Periodic minorants for the fluxonium potential 0.5φ² + 16 cos φ − 8 cos 2φ

A Josephson junction shunted by an inductor, at half a flux quantum, has H = 4n² + V in units of its charging energy, with V = 0.5φ² + 16 cos φ − 8 cos 2φ. Here n = −i d/dφ, and φ runs over the whole line. Bound the two lowest levels, E₀ and E₁.

Bounds, including those on π² and E₁ − E₀, are rounded outwards (lower ones down, upper ones up). Gaps come from the printed numbers, and keep two significant digits.

Replacing the cosines by −24 leaves an oscillator of frequency √8, so E₀ ≥ −22.59 and E₁ ≥ −19.76. To do better, take a whole number M, put z = cos(φ/M), and keep the first J of the positive terms in φ² = M²[2(1 − z) + (1/3)(1 − z)² + (4/45)(1 − z)³ + …], for |φ| ≤ πM. Neumann cuts at ±πM only lower the levels, so in each parity the lesser of the inner level and the least V outside is a lower bound. With M = 3, V > 20.1 outside, as π² > 9.8, and J = 1 gives V ≥ −256z⁶ + 384z⁴ + 64z³ − 144z² − 57z + 17 inside. The inner problem's lowest even and odd states ψ have the sign of a factor G, so μₜ = ∫zᵗGψ dφ are moments of a positive measure (Handy and Bessis). Write (H − E)Gh(z) = GR, with primes for d/dz. Then ∫GRψ dφ = 0 is their recursion.
For E₀, with G = 1 and μ₀ = 1:
  R = ((4/9)z² − 4/9)h″ + (4/9)zh′ + (−256z⁶ + 384z⁴ + 64z³ − 144z² − 57z + 17 − E)h
  −256μₜ₊₆ + 384μₜ₊₄ + 64μₜ₊₃ − 144μₜ₊₂ − 57μₜ₊₁ + [(1/9)(4t² + 153) − E]μₜ − (4/9)t(t − 1)μₜ₋₂ = 0
  μ₆ = (17 − E − 57μ₁ − 144μ₂ + 64μ₃ + 384μ₄)/256
  μ₇ = (157μ₁ − 9Eμ₁ − 513μ₂ − 1296μ₃ + 576μ₄ + 3456μ₅)/2304
  μ₈ = (443 − 27E − 1539μ₁ − 3550μ₂ − 18Eμ₂ + 702μ₃ + 7776μ₄ + 1152μ₅)/4608
At E = −14,
  h = z⁶ + 20z⁵ − 10z⁴ − 36z³ + 32z² − 7z + 1.24
  h′ = 6z⁵ + 100z⁴ − 40z³ − 108z² + 64z − 7
  h″ = 30z⁴ + 400z³ − 120z² − 216z + 64
  R = −256z¹² − 5120z¹¹ + 2944z¹⁰ + 16960z⁹ − 10896z⁸ − 15609z⁷ + 10013.56z⁶ + (53606/9)z⁵ − (657514/225)z⁴ − (489244/225)z³ + (297599/225)z² − (43828/225)z + 2249/225
R is positive for −1 < z < 1, with minimum 0.055 at z ≈ 0.536. As h > 0 too, the local energy E + R/h exceeds E, and E₀ > −14 (Barta).
For E₁, with G = sin(φ/6) and μ₀ = 1:
  R = ((4/9)z² − 4/9)h″ + ((8/9)z + 4/9)h′ + (−256z⁶ + 384z⁴ + 64z³ − 144z² − 57z + 154/9 − E)h
  −256μₜ₊₆ + 384μₜ₊₄ + 64μₜ₊₃ − 144μₜ₊₂ − 57μₜ₊₁ + [(2/9)(2t² + 2t + 77) − E]μₜ + (4/9)tμₜ₋₁ − (4/9)t(t − 1)μₜ₋₂ = 0
  μ₆ = (154 − 9E − 513μ₁ − 1296μ₂ + 576μ₃ + 3456μ₄)/2304
  μ₇ = (4 + 162μ₁ − 9Eμ₁ − 513μ₂ − 1296μ₃ + 576μ₄ + 3456μ₅)/2304
  μ₈ = (446 − 27E − 1523μ₁ − 3532μ₂ − 18Eμ₂ + 702μ₃ + 7776μ₄ + 1152μ₅)/4608
At E = −13,
  h = z⁶ − z⁵ − 0.4z⁴ + 0.3z³ + 0.2z² − 0.065z + 0.017
  h′ = 6z⁵ − 5z⁴ − 1.6z³ + 0.9z² + 0.4z − 0.065
  h″ = 30z⁴ − 20z³ − 4.8z² + 1.8z + 0.4
  R = −256z¹² + 256z¹¹ + 486.4z¹⁰ − 396.8z⁹ − 412.8z⁸ + 193.24z⁷ + (286904/1125)z⁶ − (16501/225)z⁵ − (168047/2250)z⁴ + (40183/2250)z³ + (93113/9000)z² − (4057/1125)z + 2747/9000
R is positive for −1 < z < 1, with minimum 0.0037 at z ≈ 0.522. Also h > 0, so E₁ > −13.

The table has the best bounds found for other M and J too, each with an exactly checked h. Diagonalization guides the choice of M, E and the highest moment, and the times leave out the lower orders run first. The gap is from E₀'s lower bound to its best upper bound, which is given below, relative to E₁ − E₀ ≈ 3.87×10⁻⁴.

M | J | highest moment in either parity | E₀ ≥ | E₁ ≥ | gap | seconds
3 | 1 | 32 | −10.54 | −10.55 | 1200 | 0.9
3 | 2 | 32 | −10.160 | −10.159 | 180 | 1
4 | 1 | 40 | −10.35 | −10.35 | 670 | 2
4 | 3 | 48 | −10.0923 | −10.0919 | 7.2 | 4
5 | 4 | 56 | −10.089600 | −10.089212 | 0.18 | 9
6 | 8 | 64 | −10.0895332 | −10.08914544 | 0.0049 | 15

For M = 4 and J = 3 the potential is (−46080z⁸ + 92160z⁶ − 51840z⁴ − 32z³ + 5976z² − 1056z + 1232)/45. Moments up to z⁸, z¹², z¹⁶, z²⁰, z²⁴, z³², z⁴⁰ and z⁴⁸ give E₀ ≥ −19.2, −14.7, −12.1, −10.46, −10.21, −10.0959, −10.0923 and −10.0923.

From above, a Gaussian of variance v, and φ times it, have the energies
  1/v + 0.5v + 16 exp(−0.5v) − 8 exp(−2v)
  3/v + 1.5v + 16(1 − v) exp(−0.5v) − 8(1 − 4v) exp(−2v)

oscillator states of each parity | v | E₀ ≤ | E₁ ≤
1 | 3 | 5.39 | −1.42
4 | 0.7 | −9.64 | −9.51
12 | 0.4 | −10.089519 | −10.0891424
45 | 0.6 | −10.0895313 | −10.08914455

So the best bounds put the transition energy E₁ − E₀ in [0.00038586, 0.00038865].